Choosing moments to bound the energy of a seven-site cluster with 10 bonds in the Hubbard model

The seven sites have one orbital each, and the 10 bonds are 1–2–3–4–5, 1–4, 1–5, 1–6, 2–6, 3–6 and 3–7. The Hamiltonian is H = −t Σ hᵢⱼ + U Σ nᵢ↑nᵢ↓, where hᵢⱼ = Σσ (c†ᵢσ cⱼσ + h.c.) hops along a bond. Here t = 1 and U = 4, so energies are in units of t.

E₀ is the lowest energy of this finite lattice model with six electrons. Which of 10 families of constraints raise a lower bound on it most cheaply?

Bounds are rounded outwards (lower ones down, upper ones up). Unless stated otherwise, gaps and percentages come from the printed numbers.

The one-electron levels are −3.143, −1.251, −0.671, 0.540, 1, 1.213 and 2.312, so six free electrons close a shell below a gap of 1.211, at a total of −10.13. With the interaction, the best determinant found, which breaks spin symmetry with |n↑ − n↓| up to 0.86, gives E₀ ≤ −5.48398, and a Lanczos vector of spin 0 over 1225 determinants gives E₀ ≤ −6.61680. Their difference, 1.13282, serves as the correlation energy.

A ground state makes the matrix ⟨A†B⟩ positive semidefinite for A, B in any list of operators, and has ⟨A†(Σnᵢ − 6)⟩ = 0, so the least ⟨H⟩ under these conditions is a lower bound. The first list has 1, cᵢσ, nᵢ, nᵢ↑nᵢ↓, cᵢ↑cᵢ↓, the spins Sᵢ and their adjoints. Averaging over spin rotations and the symmetry (2↔6) leaves 123 unknown moments, and the bound is −10.13033, which up to rounding is no better than dropping the interaction. No state has the optimal moments found. They make site 3 empty, single and double with probabilities p₀ = 0.006, p₁ = 0.994 and p₂ = 0.000, for which Cauchy–Schwarz limits √(⟨h₂₃⟩² + ⟨h₃₄⟩² + ⟨h₃₆⟩² + ⟨h₃₇⟩²) to √(8p₁)(√p₀ + √p₂) = 0.22, yet they have √(0.617² + 0.624² + 0.617² + 1.671²) = 1.99.

At site 2 the equations of motion are
  [c₂↑, H] = −c₁↑ − c₃↑ − c₆↑ + 4n₂↓c₂↑,
  [n₂↓c₂↑, H] = 4n₂↓c₂↑ − (n₂↓c₁↑ − S⁻₂c₁↓ + c†₁↓c₂↑c₂↓) − (n₂↓c₃↑ − S⁻₂c₃↓ + c†₃↓c₂↑c₂↓) − (n₂↓c₆↑ − S⁻₂c₆↓ + c†₆↓c₂↑c₂↓).
They suggest some of these 10 candidates, each taken together with adjoints, spin-rotated images and i ↔ j:
- Hubbard operators: nᵢ↓cᵢ↑ on the 7 sites
- bond hops: c†ᵢσ cⱼσ′ on the 10 bonds
- bond pairs: cᵢσ cⱼσ′ on the 10 bonds
- spin-dressed electrons: Sᶻᵢcⱼ↑ + S⁻ᵢcⱼ↓ on the 10 bonds
- pair-dressed holes: c†ⱼ↓cᵢ↑cᵢ↓ on the 10 bonds
- electron triples: cᵢ↑cᵢ↓cⱼ↑ on the 10 bonds
- assisted hops: Σσ (nᵢ,−σ − ½)c†ᵢσ cⱼσ on the 10 bonds
- distant pair dressings: c†ₖ↓cᵢ↑cᵢ↓ on the 9 pairs i, k two bonds apart
- distant pairs: cᵢσ cₖσ′ on the 9 pairs i, k two bonds apart
- three-site density matrices: ρ ⪰ 0 on the 16 connected triples

Each round tries every candidate left. The table gives the share of the remaining gap that it closes, and in brackets the moments that it adds. Of those that close at least 2% and a third of the round's largest share, the best per added moment is kept. A row ends when its family is kept. We stop after six rounds. Figures for sets whose bounds aren't printed use unrounded values.

candidate | round 1 | round 2 | round 3 | round 4 | round 5 | round 6
Hubbard operators | 86% (47)
bond hops | 74% (202) | 12% (187) | 6% (149) | 13% (119) | 3% (119) | 0.4% (87)
bond pairs | 48% (107) | 0% (92) | 0% (77) | 14% (39) | 1% (39) | 1% (39)
spin-dressed electrons | 0% (187) | 66% (217)
pair-dressed holes | 56% (166) | 9% (216) | 21% (318)
electron triples | 0% (166) | 0% (150) | 0.4% (135) | 24% (48)
assisted hops | 58% (399) | 5% (370) | 4% (358) | 7% (300) | 0.1% (300) | 1% (150)
distant pair dressings | 2% (133) | 13% (175) | 7% (287) | 22% (383) | 18% (345) | 19% (297)
distant pairs | 0.1% (81) | 0% (69) | 3% (69) | 4% (47) | 3% (47) | 1% (47)
three-site density matrices | 76% (737) | 38% (696) | 33% (575) | 41% (454) | 25% (454)

round | added | moments | largest block | seconds for the kept set | E₀ ≥ | gap/correlation energy
1 | Hubbard operators | 170 | 12 | 0.06 | −7.09417 | 42%
2 | spin-dressed electrons | 387 | 27 | 0.1 | −6.77892 | 14%
3 | pair-dressed holes | 705 | 42 | 0.4 | −6.74430 | 11%
4 | electron triples | 753 | 42 | 0.3 | −6.71323 | 8.5%
5 | three-site density matrices | 1207 | 42 | 1.6 | −6.68897 | 6.4%
6 | distant pair dressings | 1504 | 54 | 2.6 | −6.67490 | 5.1%

The spin-dressed electrons work together with the Hubbard operators: they raise the bound by under 0.001 in round 1, but by 0.31525 in round 2. Once the Hubbard operators are in, the gain from three-site density matrices falls from 2.670 to 0.181. Leaving one family out of the final set multiplies its gap by 3.5 (Hubbard operators), 2.8 (spin-dressed electrons), 1.60 (pair-dressed holes), 1.05 (electron triples), 1.36 (three-site density matrices) and 1.24 (distant pair dressings).

Here are some uncertified moments of the optima found, beside the symmetry-averaged trial state's. Spin correlations are left out where the energy needn't fix them yet.

moment | round 1 | round 2 | round 6 | trial state
⟨n₁⟩ | 0.789 | 0.813 | 0.804 | 0.797
⟨n₂⟩ | 0.818 | 0.789 | 0.794 | 0.799
⟨n₃⟩ | 0.848 | 0.926 | 0.935 | 0.940
⟨n₄⟩ | 0.873 | 0.871 | 0.858 | 0.855
⟨n₅⟩ | 0.899 | 0.862 | 0.862 | 0.852
⟨n₇⟩ | 0.956 | 0.951 | 0.953 | 0.958
⟨n₁↑n₁↓⟩ | 0.066 | 0.079 | 0.082 | 0.086
⟨n₂↑n₂↓⟩ | 0.059 | 0.061 | 0.063 | 0.065
⟨n₃↑n₃↓⟩ | 0.064 | 0.101 | 0.104 | 0.107
⟨n₄↑n₄↓⟩ | 0.064 | 0.075 | 0.078 | 0.081
⟨n₅↑n₅↓⟩ | 0.066 | 0.068 | 0.071 | 0.072
⟨n₇↑n₇↓⟩ | 0.034 | 0.053 | 0.059 | 0.063
⟨h₁₂⟩ | 0.743 | 0.764 | 0.766 | 0.770
⟨h₁₄⟩ | 0.758 | 0.682 | 0.704 | 0.724
⟨h₁₅⟩ | 1.005 | 1.002 | 0.977 | 0.970
⟨h₂₃⟩ | 0.676 | 0.578 | 0.558 | 0.538
⟨h₂₆⟩ | 1.225 | 1.323 | 1.331 | 1.348
⟨h₃₄⟩ | 0.627 | 0.638 | 0.606 | 0.566
⟨h₃₇⟩ | 1.123 | 1.217 | 1.239 | 1.266
⟨S₁·S₂⟩ | – | −0.094 | −0.083 | −0.081
⟨S₁·S₄⟩ | – | −0.053 | −0.039 | −0.042
⟨S₁·S₅⟩ | – | −0.200 | −0.189 | −0.170
⟨S₂·S₃⟩ | – | −0.073 | −0.050 | −0.044
⟨S₂·S₆⟩ | – | −0.363 | −0.363 | −0.371
⟨S₃·S₄⟩ | – | −0.054 | −0.034 | −0.024

With the multipliers checked in interval arithmetic, the families kept give −6.67490 ≤ E₀ ≤ −6.61680. For other values of U, here is the bracket with the first list and Hubbard operators, and the share of it that one more family closes.

U | −8 | −2 | 1 | 2 | 8 | 16
E₀ ≤ | −27.027 | −13.204 | −8.950 | −7.991 | −5.182 | −4.141
E₀ ≥ | −27.817 | −13.417 | −9.007 | −8.179 | −5.976 | −5.052
bond hops | 1% | 0.4% | 0.1% | 4% | 14% | 10%
bond pairs | 0% | 0% | 0% | 0% | 0% | 0.2%
spin-dressed electrons | 12% | 34% | 64% | 65% | 66% | 66%
pair-dressed holes | 20% | 22% | 16% | 12% | 8% | 6%
electron triples | 0% | 0% | 0% | 0% | 0% | 0.1%
assisted hops | 9% | 2% | 0.4% | 1% | 14% | 28%
distant pair dressings | 11% | 20% | 17% | 15% | 11% | 7%
distant pairs | 0% | 0% | 0% | 0% | 0% | 0%
three-site density matrices | 31% | 18% | 18% | 27% | 49% | 60%